Random isotopes in a harmonic zigzag chain: the zero-point energy

Atoms of mass 1 on the infinite zigzag chain (short bonds join i to i + 1, and long bonds i to i + 2) have one displacement x each. A site has 2 short bonds and 2 long bonds. A bond costs ½K(x_i − x_j)², with K = 2 (short) and 1 (long). Independently, with probability 1/5, each atom has its mass multiplied by 4.
Bound the quantum ground-state energy per atom, e, with ħ = 1.

Bounds and ranges, including those in percent, are rounded outwards (lower ends down, upper ends up). Gaps and other percentages come from the printed bounds.

Let ξ = 1 or 1/4 be the factor on an atom's inverse mass, so that ξ_k = ⟨ξᵏ⟩ = 0.85, 13/16, 0.803125, 205/256, 4097/5120. With D the force-constant matrix in mass-weighted coordinates, e = ½ tr √D per atom. This is 1.14451 to 1.14457 if every ξ = 1, and 0.57225 to 0.57229 if every ξ = 1/4. It is jointly concave in the ξ's and, as a trace norm, jointly convex in their square roots. By Jensen's inequality, the uniform crystal with ξ = 0.85 gives e ≤ 1.0553, and that with ξ = 0.81 = ⟨√ξ⟩² gives e ≥ 1.0300. The latter is also the energy of two pure domains, up to rounding.

At most μ₀ = 1 mode per atom can have ω > 0. The moments μ_k = tr Dᵏ per atom are sums over closed walks on the atoms. Staying has the weight 6/m, and stepping along a bond −K/m. Using one atom j times brings a factor ξ_j:
μ₁ = 6ξ₁ = 5.1
μ₂ = 36ξ₂ + 10ξ₁² = 36.475
μ₃ = 216ξ₃ + 180ξ₁ξ₂ − 24ξ₁³ = 283.0485
μ₄ = 1296ξ₄ + 1440ξ₁ξ₃ + 754ξ₂² − 444ξ₁²ξ₂ + 32ξ₁⁴ = 2274.6576375
μ₅ = 7776ξ₅ + 10800ξ₁ξ₄ + 11820ξ₂ξ₃ − 2340ξ₁²ξ₃ − 2700ξ₁ξ₂² + 480ξ₁³ξ₂ − 40ξ₁⁵ ≈ 18635.40

Now 2e sums ω over the modes, and μ_k sums ω²ᵏ. By Hölder's inequality, e ≤ ½√(μ₀μ₁) ≤ 1.1292 and e ≥ ½√(μ₁³/μ₂) ≥ 0.9535. Polynomials that are nonnegative for ω ≥ 0 and have no odd power beyond ω, summed over the modes, do better:
(ω − 1.5)²(ω − 3)²(ω² + 9ω + 24.75) = ω⁶ − 27ω⁴ + 379.6875ω² − 820.125ω + 501.1875 ≥ 0, so 1640.25e ≤ 501.1875μ₀ + 379.6875μ₁ − 27μ₂ + μ₃, or e ≤ 1.0583.
ω(ω − 2)²(ω − 3)²(31ω³ + 310ω² + 1111ω + 1500) = 31ω⁸ − 842ω⁶ + 8623ω⁴ − 50004ω² + 54000ω ≥ 0, so 108000e ≥ 50004μ₁ − 8623μ₂ + 842μ₃ − 31μ₄, or e ≥ 1.0028.

Such polynomials with n double roots need the moments up to μ_2n, and the best roots are Gauss nodes. The moments are exact, from an expansion in the fluctuations of ξ with the listed number of terms.
n | μ_2n/μ_(2n−1) | terms | e ≥ | e ≤ | gap/upper bound | seconds from n − 1 to n
2 | 8.04 | 172 | 1.006 | 1.054 | 4.6% | 0.002
3 | 8.29 | 752 | 1.0203 | 1.0423 | 2.1% | 0.002
4 | 8.42 | 2860 | 1.0253 | 1.0384 | 1.3% | 0.004
5 | 8.49 | 9836 | 1.0280 | 1.0365 | 0.82% | 0.01
6 | 8.55 | 32608 | 1.0296 | 1.0356 | 0.58% | 0.05
8 | 8.62 | 329226 | 1.0311 | 1.0346 | 0.34% | 0.8
10 | 8.67 | 3138502 | 1.03191 | 1.03411 | 0.21% | 11
In all, 1.03191 ≤ e ≤ 1.03411.

The random mixture lies 0.1% to 0.4% above two pure domains, so zero-point motion strictly favours demixing. At other probabilities, with n = 9 or the domains for the lower bound:
probability | μ₁ | μ₂ | e ≥ | e ≤ | excess over domains
0.1 | 5.55 | 41.18125 | 1.08764 | 1.09007 | 0.02% to 0.26%
0.25 | 4.875 | 34.164 | 1.00342 | 1.00621 | 0.1% to 0.5%
0.5 | 3.75 | 23.03125 | 0.8609 | 0.8643 | 0.2% to 0.7%
0.75 | 2.625 | 12.602 | 0.7163 | 0.7199 | 0.1% to 0.7%
0.9 | 1.95 | 6.68125 | 0.62947 (domains) | 0.63222 | at most 0.44%